# A lower bound from separate bonds, with squares for the couplings between them: one C–H σ bond and one C–N π bond of the molecule C#CC=N

The molecule C₃H₃N (SMILES C#CC=N, with its heavy atoms numbered from the left). Bond lengths in Å: C3–N 1.26; C3–H6 1.09. We keep 4 electrons in 4 atom-centred combinations of RHF/6-31G orbitals, and freeze the other 24. They are 1 = sp(C3→H6), 2 = s(H6), 3 = p(C3), 4 = p(N). Only the Coulomb integrals (pp|qq) and the larger exchange integrals (pq|pq) are kept, and the mean field of the others is included in h.

H = Σ h_pq E_pq + ½ Σ (pq|rs) (E_pq E_rs − δ_qr E_ps), where E_pq = a†_p↑ a_q↑ + a†_p↓ a_q↓. It is defined by these rounded integrals, in units of 10 millihartree, with h_pq = h_qp and (pq|rs) = (qp|rs) = (rs|pq). Any others are zero.
h11 = −194, h22 = −147, h33 = −173, h44 = −144, h12 = −42, h34 = −18
(11|11) = 82, (11|22) = 50, (11|33) = 62, (11|44) = 34, (22|22) = 81, (22|33) = 37, (22|44) = 24, (33|33) = 61, (33|44) = 35, (44|44) = 71
(13|13) = 7

Proved bounds are rounded outwards, the gaps between them come from the printed numbers, and a number after “at most” is rounded up. Means, estimates and other approximate numbers below are rounded one at a time, so a list of them can miss its exact total in the last digit, and one that shows as zero may just be small. The bounds and gains that are used to compare choices come from unrounded coefficients, so a proof with rounded ones can differ from them. Choices that are combined are tuned again together, so their gains do not simply add.

The aim is to bound the lowest energy E of 4 electrons from below, while solving nothing larger than two orbitals. Write E12 for E_pq with p = 1 and q = 2, n1 = E11, T12 = E12 + E21, d1 = n1 (n1 − 1)/2 for double occupation, and |X|² = X†X.

An exchange integral K = (pq|pq) contributes −½ K n_p n_q − 2K S_p·S_q + K P_pq to H, where S_p is the spin in orbital p and P_pq = (E_pq² + E_qp²)/2 moves a pair. Between fragments, count its first term as part of the Coulomb repulsion.

## Choosing the fragments

Keep together pairs of orbitals that form bonds in the Hartree–Fock state, and give each fragment the number of electrons that it has there, rounded:
A: orbitals 1 and 2, joined by h12 = −42, with two electrons
B: orbitals 3 and 4, joined by h34 = −18, with two electrons
Solving each bond in the mean field of the rest gives occupations near m = (1.1, 0.9, 0.9, 1.1). The potential that these put on each orbital from the other fragments is (90.05, 59.7, 97.65, 59). Measure each fragment's excess of electrons Q, and each bond's dipole D, from them:
QA = n1 + n2 − 2, QB = n3 + n4 − 2
DA = (n1 − n2)/2 − 0.1, DB = (n3 − n4)/2 + 0.1

Then, with the mean field's double counting as the constant,
H = −152.785 + HA + HB + W − 14 S1·S3 + 7 P13
HA = −103.95 n1 − 87.3 n2 + 82 d1 + 81 d2 + 50 n1 n2 − 42 T12
HB = −75.35 n3 − 85 n4 + 61 d3 + 71 d4 + 35 n3 n4 − 18 T34
W = 38.375 QA QB + 18.75 QA DB + 15.75 QB DA + 11.5 DA DB

## A trial state

Each bond's lowest singlet comes from a 3 × 3 matrix. With the electrons created in the order of their orbitals, up before down, the fragments' states are close to
φA = 49|20⟩ + 50|↑↓⟩ − 50|↓↑⟩ + 36|02⟩, with ⟨HA⟩ ≈ −212.01 and ⟨DA²⟩ ≈ 0.41
φB = 30|20⟩ + 50|↑↓⟩ − 50|↓↑⟩ + 36|02⟩, with ⟨HB⟩ ≈ −149.16 and ⟨DB²⟩ ≈ 0.30
From the unrounded means, their product Φ has an energy of about −513.94. Mixing in a little of what the couplings do to it, in amounts that are tuned numerically with the whole of H, gives
ψ = (1 − 0.07 DA DB) Φ
and summing exactly over its determinants shows that E ≤ −514.04.

## A first bound

Each P_pq − 2 S_p·S_q is at least −1, as its two parts act on different occupations, so the exchange contributes at least −7. W has only cross terms, and since 2xy ≥ −x² − y², it becomes a sum of squares once enough of each Q² and D² is added. What is added is subtracted from that fragment's Hamiltonian. The amounts are tuned numerically. A Q² costs nothing so long as the fragment still prefers its own number of electrons, but a D² costs its mean value, so the tuning keeps those small.

Completing squares exactly, with the last Q eliminated, confirms that
W + 49.2 QA² + 29.9 QB² + 8.6 DA² + 10.4 DB² ≥ 0.
Subtract from each fragment's Hamiltonian all the terms that were added for it to complete squares, and also μQ, with μ = −9, which changes nothing as the Q add up to zero. Its lowest levels with each number of electrons, rounded down, are then these.

| fragment | 0 | 1 | 2 | 3 | 4 |
| --- | --- | --- | --- | --- | --- |
| A | −214.89 | −198.72 | −215.60 | −190.39 | −198.39 |
| B | −137.71 | −140.18 | −152.65 | −146.17 | −150.41 |

Adding the lowest of each gives E ≥ −152.785 − 7 − 215.6 − 152.65 = −528.035.

The lower bound is at most 14.00 below the upper bound. Evaluating each nonnegative part in ψ shows where that slack lies.

| part | slack |
| --- | --- |
| the bound on the exchange | 7.00 |
| the quadratic form | 6.51 |
| fragment A, above its lowest level | 0.13 |
| fragment B, above its lowest level | 0.35 |
| rounding of the total and of the rows above | 0.01 |

## What to improve

The couplings lower the energy from Φ to ψ by only about 0.10, as they act at second order, while this bound pays for them at first order. The cure is to use squares whose large part gives zero on Φ.

With the best coefficients, better squares would gain this much (computed, not proved).

| better squares for | gain |
| --- | --- |
| the exchange | 5.38 |
| the dipoles | 6.50 |

Treat the exchange and the dipoles. Together they could gain about 12.87.

Besides rounding, two things can make a proof fall short: its tuning leaves safety margins, and it doesn't split a coupling between two fragments if either unrounded part would be under a fifth of it.

## Squares for the exchange

The spin S_p of one orbital in a bond turns the bond's singlet into its triplet. So does the anti-Hermitian spin current S_pq − S_qp, where S_pq = ½ a_p† σ a_q with σ the Pauli matrices. A combination Y of the two annihilates the singlet if, apart from its sign, the current's coefficient is the covalent amplitude divided by the sum of the ionic ones. Rounding that gives
Y1 = S1 − 0.59(S12 − S21)
Y3 = S3 − 0.76(S34 − S43)

For a spin S_r in another fragment, summing over components, |α Y_p + ½ τ S_r|²/α = τ S_p·S_r + α |Y_p|² + (τ²/4α) S_r², and α can grow until an excited level of p's fragment comes down to its ground state. With tuned values, and rounding up,
−11 S1·S3 + 59|Y1|² + 0.52 S3² ≥ 0
−3 S1·S3 + 15|Y3|² + 0.15 S1² ≥ 0

Removing a pair from orbital p, with b_p = a_p↓ a_p↑, either starts from Q > 0 in its fragment or ends at Q < −1. With brackets for the projectors on these, and e_p = 1 − n_p + d_p for an empty orbital, the squares |α b_p [Q > 0] + τ b_q|²/α + |α′ b_p† [Q < −1] + τ b_q†|²/α′ give, after rounding up,
7 P13 + 59 d1 [QA > 0] + 0.84 d3 + 84 e1 [QA < −1] + 0.59 e3 ≥ 0

## Squares for the dispersion

Give half of each product of two dipoles to each of its bonds. The terms of W with a dipole are then Σ D V, where the fields are
VA = 15.75 QB + 5.75 DB
VB = 18.75 QA + 5.75 DA
D doesn't vanish on a bond's state φ, but the anti-Hermitian current E_pq − E_qp excites φ in nearly the same way. So R = D + y (E_pq − E_qp) nearly annihilates it, when y minimizes the length of Rφ:
RA = DA − 0.42(E12 − E21), with ⟨|RA|²⟩ ≈ 0.001 in φA
RB = DB − 0.33(E34 − E43), with ⟨|RB|²⟩ ≈ 0.003 in φB
The current drops out of the cross term of the square w |R + V/2w|² = w |R|² + D V + V²/4w, because it commutes with V. That replaces D V by −V²/4w, a polarization energy, and subtracts w |R|² from the bond's Hamiltonian. So w can grow until that brings one of the bond's other levels down to φ. Tuning all the coefficients together gives w = 29.1 for A and w = 22.9 for B. What is left of W is its terms with two Q, which we call W′.

## The improved bound

Completing squares exactly, with the last Q eliminated, confirms that
W′ − VA²/116.4 − VB²/91.6 + 25.5 QA² + 30.8 QB² + 0.6 DA² + 0.5 DB² ≥ 0.
Subtract from each fragment's Hamiltonian all the terms that were added for it to complete squares, and also μQ, with μ = −12, which changes nothing as the Q add up to zero. Its lowest levels with each number of electrons, rounded down, are then these.

| fragment | 0 | 1 | 2 | 3 | 4 |
| --- | --- | --- | --- | --- | --- |
| A | −210.30 | −211.35 | −212.41 | −211.53 | −156.80 |
| B | −148.03 | −147.75 | −149.94 | −148.10 | −148.98 |

Adding the lowest of each gives E ≥ −152.785 − 212.41 − 149.94 = −515.135.

The lower bound is at most 1.10 below the upper bound. Evaluating each nonnegative part in ψ shows where that slack lies.

| part | slack |
| --- | --- |
| the squares for S1·S3 | 0.34 |
| the squares for P13 | 0.21 |
| the square with RA | 0.05 |
| the square with RB | 0.13 |
| the quadratic form | 0.16 |
| fragment A, above its lowest level | 0.09 |
| fragment B, above its lowest level | 0.10 |
| rounding of the total and of the rows above | 0.02 |

## Result

So, rounding outwards, −515.14 ≤ E ≤ −514.04 is proved for this Hamiltonian. The window is 1.10 wide (about 11 millihartree). Diagonalizing in floating point gives E ≈ −514.22, which isn't part of the proof.

# The same method for the π electrons of the molecule O=C1C=NC1 with its C2–C5 bond stretched to 1.70 Å

The molecule C₃H₃NO (SMILES O=C1C=NC1, with its heavy atoms numbered from the left), with its C2–C5 bond stretched from 1.54 to 1.70 Å. Bond lengths in Å: O–C2 1.18; C3–N 1.28. We keep 4 electrons in 4 atom-centred combinations of RHF/6-31G orbitals, and freeze the other 32. They are 1 = p(O), 2 = p(C2), 3 = p(C3), 4 = p(N). Only the Coulomb integrals (pp|qq) are kept, and the mean field of the others is included in h.

H = Σ h_pq E_pq + ½ Σ (pq|rs) (E_pq E_rs − δ_qr E_ps), where E_pq = a†_p↑ a_q↑ + a†_p↓ a_q↓. It is defined by these rounded integrals, in units of 5 millihartree, with h_pq = h_qp and (pq|rs) = (qp|rs) = (rs|pq). Any others are zero.
h11 = −295, h22 = −268, h33 = −250, h44 = −244, h12 = −37, h13 = 5, h23 = −25, h24 = 1, h34 = −33
(11|11) = 165, (11|22) = 75, (11|33) = 40, (11|44) = 31, (22|22) = 131, (22|33) = 62, (22|44) = 47, (33|33) = 123, (33|44) = 70, (44|44) = 147

The aim is to bound the lowest energy E of 4 electrons from below, while solving nothing larger than two orbitals.

## Choosing the fragments

Keep together pairs of orbitals that form bonds in the Hartree–Fock state, and give each fragment the number of electrons that it has there, rounded:
A: orbitals 1 and 2, joined by h12 = −37, with two electrons
B: orbitals 3 and 4, joined by h34 = −33, with two electrons
Solving each bond in the mean field of the rest gives occupations near m = (1.2, 0.8, 1, 1). The potential that these put on each orbital from the other fragments is (71, 109, 97.6, 74.8). Measure each fragment's excess of electrons Q, and each bond's dipole D, from them:
QA = n1 + n2 − 2, QB = n3 + n4 − 2
DA = (n1 − n2)/2 − 0.2, DB = (n3 − n4)/2

Then, with the mean field's double counting as the constant,
H = −172.4 + HA + HB + W + 5 T13 − 25 T23 + T24
HA = −224 n1 − 159 n2 + 165 d1 + 131 d2 + 75 n1 n2 − 37 T12
HB = −152.4 n3 − 169.2 n4 + 123 d3 + 147 d4 + 70 n3 n4 − 33 T34
W = 45 QA QB + 12 QA DB − 19 QB DA − 6 DA DB

## A trial state

Each bond's lowest singlet comes from a 3 × 3 matrix. With the electrons created in the order of their orbitals, up before down, the fragments' states are close to
φA = 48|20⟩ + 50|↑↓⟩ − 50|↓↑⟩ + 21|02⟩, with ⟨HA⟩ ≈ −359.60 and ⟨DA²⟩ ≈ 0.30
φB = 30|20⟩ + 50|↑↓⟩ − 50|↓↑⟩ + 32|02⟩, with ⟨HB⟩ ≈ −292.72 and ⟨DB²⟩ ≈ 0.28
From the unrounded means, their product Φ has an energy of about −824.72. Mixing in a little of what the couplings do to it, in amounts that are tuned numerically with the whole of H, gives
ψ = (1 + 0.05 DA DB − 0.09 E13 + 0.18 E23 + 0.03 E24 + 0.11 E32 + 0.02 E41 − 0.05 E42) Φ
and summing exactly over its determinants shows that E ≤ −830.68.

## A first bound

Each T lies between −2 and 2, so the hops between fragments contribute at least −62.

Completing squares exactly, with the last Q eliminated, confirms that
W + 63 QA² + 56.7 QB² + 4.9 DA² + 4.4 DB² ≥ 0.
Subtract from each fragment's Hamiltonian all the terms that were added for it to complete squares, and also μQ, with μ = −32, which changes nothing as the Q add up to zero. Its lowest levels with each number of electrons, rounded down, are then these.

| fragment | 0 | 1 | 2 | 3 | 4 |
| --- | --- | --- | --- | --- | --- |
| A | −316.20 | −336.53 | −361.11 | −348.67 | −358.20 |
| B | −290.80 | −284.66 | −293.99 | −266.40 | −256.00 |

Adding the lowest of each gives E ≥ −172.4 − 62 − 361.11 − 293.99 = −889.5.

The lower bound is at most 58.82 below the upper bound.

| part | slack |
| --- | --- |
| the bound on the hops | 51.22 |
| the quadratic form | 6.12 |
| fragment A, above its lowest level | 0.82 |
| fragment B, above its lowest level | 0.67 |
| rounding of the total and of the rows above | −0.01 |

## What to improve

The couplings lower the energy from Φ to ψ by only about 5.96, as they act at second order, while this bound pays for them at first order.

For the hops, it may help to use each bond's bonding and antibonding orbitals, which are nearly full and nearly empty unless the bond is stretched. Name them after the bond, with a star for antibonding. Before normalizing, simple ones are
A = (4, 3) and A* = (3, −4) on orbitals 1 and 2, with ⟨nA*⟩ ≈ 0.08 in φA
B = (1, 1) and B* = (1, −1) on orbitals 3 and 4, with ⟨nB*⟩ ≈ 0.10 in φB
Between the normalized orbitals, the hops are
−(52/√50) T(A, B) − (58/√50) T(A, B*) + (111/√50) T(A*, B) + (119/√50) T(A*, B*)

With the best coefficients, better squares would gain this much (computed, not proved).

| better squares for | gain |
| --- | --- |
| the hops as they stand | 26.69 |
| the hops in terms of bonding and antibonding orbitals | 37.36 |
| the dipoles | 2.47 |

Combined with the dipoles, the two ways of treating the hops would gain about 34.32 and 41.88 in all, when tuned together. Treat the hops in terms of bonding and antibonding orbitals and the dipoles.

## Squares for the hops that Pauli's principle blocks

A hop τ T between two nearly full orbitals p and q can hardly act. Summing over spin, |α a_p† − τ a_q†|²/α = τ T_pq + α (2 − n_p) + (τ²/α)(2 − n_q), in which both new terms nearly vanish on Φ. Between two nearly empty orbitals, use |α a_p + τ a_q|²/α in the same way. With α tuned, and rounding up,
−(52/√50) T(A, B) + 8.65(2 − nA) + 6.26(2 − nB) ≥ 0
(119/√50) T(A*, B*) + 15.74 nA* + 18 nB* ≥ 0

## Squares for the charge transfer

Let [Q > 0] and [Q < 0] project on too many and too few electrons in the fragment of orbital p. Removing an electron from p either starts from Q > 0 or ends at Q < 0, so, summing over spin,
|α a_p [Q > 0] + τ a_q|²/α + |α′ a_p† [Q < 0] − τ a_q†|²/α′ = τ T_pq + α n_p [Q > 0] + (τ²/α) n_q + α′ (2 − n_p) [Q < 0] + (τ²/α′)(2 − n_q).
The terms with α and α′ act only on ionized fragments, whose levels have room to come down. A hop's coefficient can be split into a part τ for each of its ends, to use the room in both fragments. With tuned values, and rounding up,
−(58/√50) T(A, B*) + 36 nB* [QB > 0] + 1.87 nA + 8.31(2 − nB*) [QB < 0] + 8.1(2 − nA) ≥ 0
(58/√50) T(A*, B) + 25 nA* [QA > 0] + 2.7 nB + 13.7(2 − nA*) [QA < 0] + 4.92(2 − nB) ≥ 0
(53/√50) T(A*, B) + 12.4 nB [QB > 0] + 4.54 nA* + 23(2 − nB) [QB < 0] + 2.45(2 − nA*) ≥ 0

## Squares for the dispersion

The terms of W with a dipole are then Σ D V, where the fields are
VA = −19 QB − 3 DB
VB = 12 QA − 3 DA
D doesn't vanish on a bond's state φ, but the anti-Hermitian current E_pq − E_qp excites φ in nearly the same way. So R = D + y (E_pq − E_qp) nearly annihilates it, when y minimizes the length of Rφ:
RA = DA − 0.32(E12 − E21), with ⟨|RA|²⟩ ≈ 0.012 in φA
RB = DB − 0.31(E34 − E43), with ⟨|RB|²⟩ ≈ 0.000 in φB
Tuning all the coefficients together gives w = 23 for A and w = 14.9 for B.

## The improved bound

Completing squares exactly, with the last Q eliminated, confirms that
W′ − VA²/92 − VB²/59.6 + 40.5 QA² + 12.1 QB² + 0.9 DA² + 0.8 DB² ≥ 0.
Subtract from each fragment's Hamiltonian all the terms that were added for it to complete squares, and also μQ, with μ = −38, which changes nothing as the Q add up to zero. Its lowest levels with each number of electrons, rounded down, are then these.

| fragment | 0 | 1 | 2 | 3 | 4 |
| --- | --- | --- | --- | --- | --- |
| A | −304.76 | −372.10 | −373.10 | −371.89 | −351.26 |
| B | −209.38 | −301.81 | −302.67 | −301.01 | −203.80 |

Adding the lowest of each gives E ≥ −172.4 − 373.1 − 302.67 = −848.17.

The lower bound is at most 17.49 below the upper bound.

| part | slack |
| --- | --- |
| the squares for T(A, B) | 1.55 |
| the squares for T(A, B*) | 3.52 |
| the squares for T(A*, B) | 4.85 |
| the squares for T(A*, B*) | 3.22 |
| the square with RA | 0.40 |
| the square with RB | 0.09 |
| the quadratic form | 0.46 |
| fragment A, above its lowest level | 1.81 |
| fragment B, above its lowest level | 1.59 |

## Result

So −848.17 ≤ E ≤ −830.68 is proved for this Hamiltonian. The window is 17.49 wide (about 87 millihartree). Diagonalizing in floating point gives E ≈ −831.14, which isn't part of the proof.